Casimir bounds for Mn₉ as a gyroelongated square pyramid

All 9 sites are Mn³⁺ (s = 2). H = Σ J Sᵢ·Sⱼ over 20 bonds (model values, cm⁻¹):
J = 4 on the path 1–2–…–8, 1–4, 1–5, 1–6, 1–9, 2–6, 2–7, 2–9, 3–7, 3–8, 3–9, 4–8, 4–9, 5–8
Bound E₀, the lowest of its 1,953,125 energies, by splitting H into solvable pieces.

Bounds are rounded outwards (lower ones down, upper ones up). Gaps, the slack and its shares come from the printed numbers.

If H is a sum of pieces, E₀ is at least the sum of their lowest eigenvalues. S(A) sums the spins on the sites A, so S(A)² = Σ s(s+1) + 2Σ Sᵢ·Sⱼ. Two such spins of sizes a and b, coupled to c (written a ⊗ b → c), have S(A)·S(B) = [c(c+1) − a(a+1) − b(b+1)]/2. Images are under the 8 symmetries generated by (2 4)(5 6)(7 8) and (1 2 3 4)(5 6 7 8).

Minimizing each bond, E₀ ≥ −20×4×2×(2 + 1) = −480. That would need S₁·S(2,4,5,6,9) = −5×6 = −30, below its minimum −22.

A star is a site with some of its neighbours. A linear program shares the couplings among stars:
  2 S₁·S(2,4,5,6,9) ≥ −2×2×(10 + 1) = −44; likewise S₂·S(1,3,6,7,9), S₃·S(2,4,7,8,9) and S₄·S(1,3,5,8,9)
  2 S₅·S(1,4,6,8) ≥ −2×2×(8 + 1) = −36; likewise S₆·S(1,2,5,7), S₇·S(2,3,6,8) and S₈·S(3,4,5,7)
  2 S₉·S(1,2,3,4) ≥ −2×2×(8 + 1) = −36
Pairs in several pieces get their full J: 2×2 = 4 on 1–2, 1–5, 1–9, 5–6 (and pairs equivalent by symmetry). So E₀ ≥ −4×44 − 4×36 − 36 = −356. No weights do better: ⟨Sᵢ·Sⱼ⟩ = −4.75 on 1–2, 1–4, 2–3, 3–4; −4 on 1–5, 1–6, 2–6, 2–7, 3–7, 3–8, 4–5, 4–8; −4.5 on 1–9, 2–9, 3–9, 4–9; −5 on 5–6, 5–8, 6–7, 7–8 obeys all such inequalities at this energy. But it makes S(1,2,9)² = 18 + 2×(−4.75 − 2×4.5) = −9.5, below its minimum 0.

Adding triangles:
  S₁·S(2,4) ≥ −2×(4 + 1) = −10; likewise S₂·S(1,3), S₃·S(2,4) and S₄·S(1,3)
  S(1,2,9)² ≥ 0; likewise S(1,4,9)², S(2,3,9)² and S(3,4,9)²
  2 S(1,5,6)² ≥ 0; likewise S(2,6,7)², S(3,7,8)² and S(4,5,8)²
Pairs in several pieces get their full J: 2 + 2×1 = 4 on 1–2; 2×2 = 4 on 1–9 (and pairs equivalent by symmetry). Subtract the squares' s(s+1) terms, 36×6 = 216. So E₀ ≥ −4×10 − 216 = −256. Bicliques such as S(1,3)·S(2,4,9) gain nothing.

S(A)², S(B)² and S(A)·S(B) commute, so mixed pieces are solvable too, bonded or not:
  1.5 S₁·S(2,4,5,6,9) + 0.305 S(2,4,5,6,9)² is least at 2 ⊗ 4 → 2: 1.5×(−10) + 0.305×20 = −8.9 [4 images]
  0.89 S₅·S(1,4,6,8) + 0.18 S(1,4,6,8)² is least at 2 ⊗ 4 → 2: 0.89×(−10) + 0.18×20 = −5.3 [4 images]
  −0.97 S₅·S(2,3,7,9) + 0.32 S(2,3,7,9)² is least at 2 ⊗ 3 → 5: −0.97×6 + 0.32×12 = −1.98 [4 images]
  −0.89 S₉·S(5,6,7,8) + 0.805 S(5,6,7,8)² is least at 2 ⊗ 1 → 3: −0.89×2 + 0.805×2 = −0.17
  −1.22 S₁·S₃ ≥ −1.22×2×2 = −4.88; likewise S₂·S₄
  −0.39 S₅·S₇ ≥ −0.39×2×2 = −1.56; likewise S₆·S₈
Pairs in several pieces get their full J: 2×1.5 + 0.64 + 0.36 = 4 on 1–2; 2×0.61 − 1.22 = 0 on 1–3; 1.5 + 0.89 + 0.64 + 0.61 + 0.36 = 4 on 1–5; 0.61 + 0.36 − 0.97 = 0 on 1–7; 1.5 + 2×0.64 + 2×0.61 = 4 on 1–9; 1.61 + 2×0.89 + 0.61 = 4 on 5–6; 1.61 + 2×0.36 − 0.39 − 2×0.97 = 0 on 5–7; 0.64 + 2×0.61 − 0.89 − 0.97 = 0 on 5–9 (and pairs equivalent by symmetry). Subtract the squares' s(s+1) terms, 17.32×6 = 103.92. So E₀ ≥ −4×8.9 − 4×5.3 − 4×1.98 − 0.17 − 2×4.88 − 2×1.56 − 103.92 = −181.69.

Any state's mean energy bounds E₀ from above. A collinear state with 2, 4, 5, 7 down frustrates 1–6, 1–9, 2–7, 3–8, 3–9, 4–5 and gives −14×16 + 6×16 = −128. In a coupled state Sᵢ acts as gᵢS(A) (projection theorem), with g = 1 at first. Joining A to B adds the energy K times the product S(A)·S(B), where K = Σ J gᵢgⱼ over the bonds between them:
  Align S(1,3) to 4: g = 1/2.
  Align S(2,4) to 4: g = 1/2.
  Align S(5,7) to 4: g = 1/2.
  Align S(6,8) to 4: g = 1/2.
  S(2,4) with S₉, 4 ⊗ 2 → 4: product (20 − 20 − 6)/2 = −3, K = 2×4×(1/2) = 4, energy −12; g scales by (20 − 3)/20 = 17/20 and 3/20.
  S(1,3) with S(2,4,9), 4 ⊗ 4 → 0: product (0 − 20 − 20)/2 = −20, K = 4×4×(17/40)×(1/2) + 2×4×(3/20)×(1/2) = 4, energy −80.
  S(5,7) with S(6,8), 4 ⊗ 4 → 0: product (0 − 20 − 20)/2 = −20, K = 4×4×(1/2)×(1/2) = 4, energy −80.
So E₀ ≤ −12 − 2×80 = −172, with S = 0.

method | certified E₀ | relative gap to −175.21
20 bonds | ≥ −480.00 | 174%
+ 159 stars | ≥ −356.00 | 103%
+ 12 triangles | ≥ −256.00 | 46%
+ 20 bicliques | ≥ −256.00 | 46%
17 pieces as above | ≥ −181.69 | 3.7%
best mixed pieces found (0.1 s) | ≥ −181.61 | 3.7%
SDP, ⟨O†O⟩ ≥ 0 for O linear in the spins (8 moments, <0.1 s) | ≥ −208.01 | 19%
SDP, O quadratic (113 moments, 0.1 s) | ≥ −177.92 | 1.5%
collinear | ≤ −128.00 | 27%
coupled | ≤ −172.00 | 1.8%
matrix-product state (80 multiplets kept, S = 0, 2 s) | ≤ −175.21 | 0

Uncertified ⟨Sᵢ·Sⱼ⟩, averaged over images, in the matrix-product state (coupled state in brackets): −3.40 (−4.25) on 1–2, −0.47 (0.00) on 1–5, −1.98 (−1.50) on 1–9, −4.63 (−5.00) on 5–6. The last split's slack, −175.21 + 181.69 = 6.48, divides among its pieces by how far their means in that state (from unrounded correlations) exceed their minima:
piece | mean | minimum | share with images
−0.97 S₅·S(2,3,7,9) + 0.32 S(2,3,7,9)² | −1.404 | −1.98 | 36%
1.5 S₁·S(2,4,5,6,9) + 0.305 S(2,4,5,6,9)² | −8.39 | −8.9 | 31%
0.89 S₅·S(1,4,6,8) + 0.18 S(1,4,6,8)² | −4.984 | −5.3 | 20%
−1.22 S₁·S₃ | −4.60 | −4.88 | 9%
−0.39 S₅·S₇ | −1.475 | −1.56 | 3%
−0.89 S₉·S(5,6,7,8) + 0.805 S(5,6,7,8)² | −0.03 | −0.17 | 2%
Rounding makes the shares total 101%.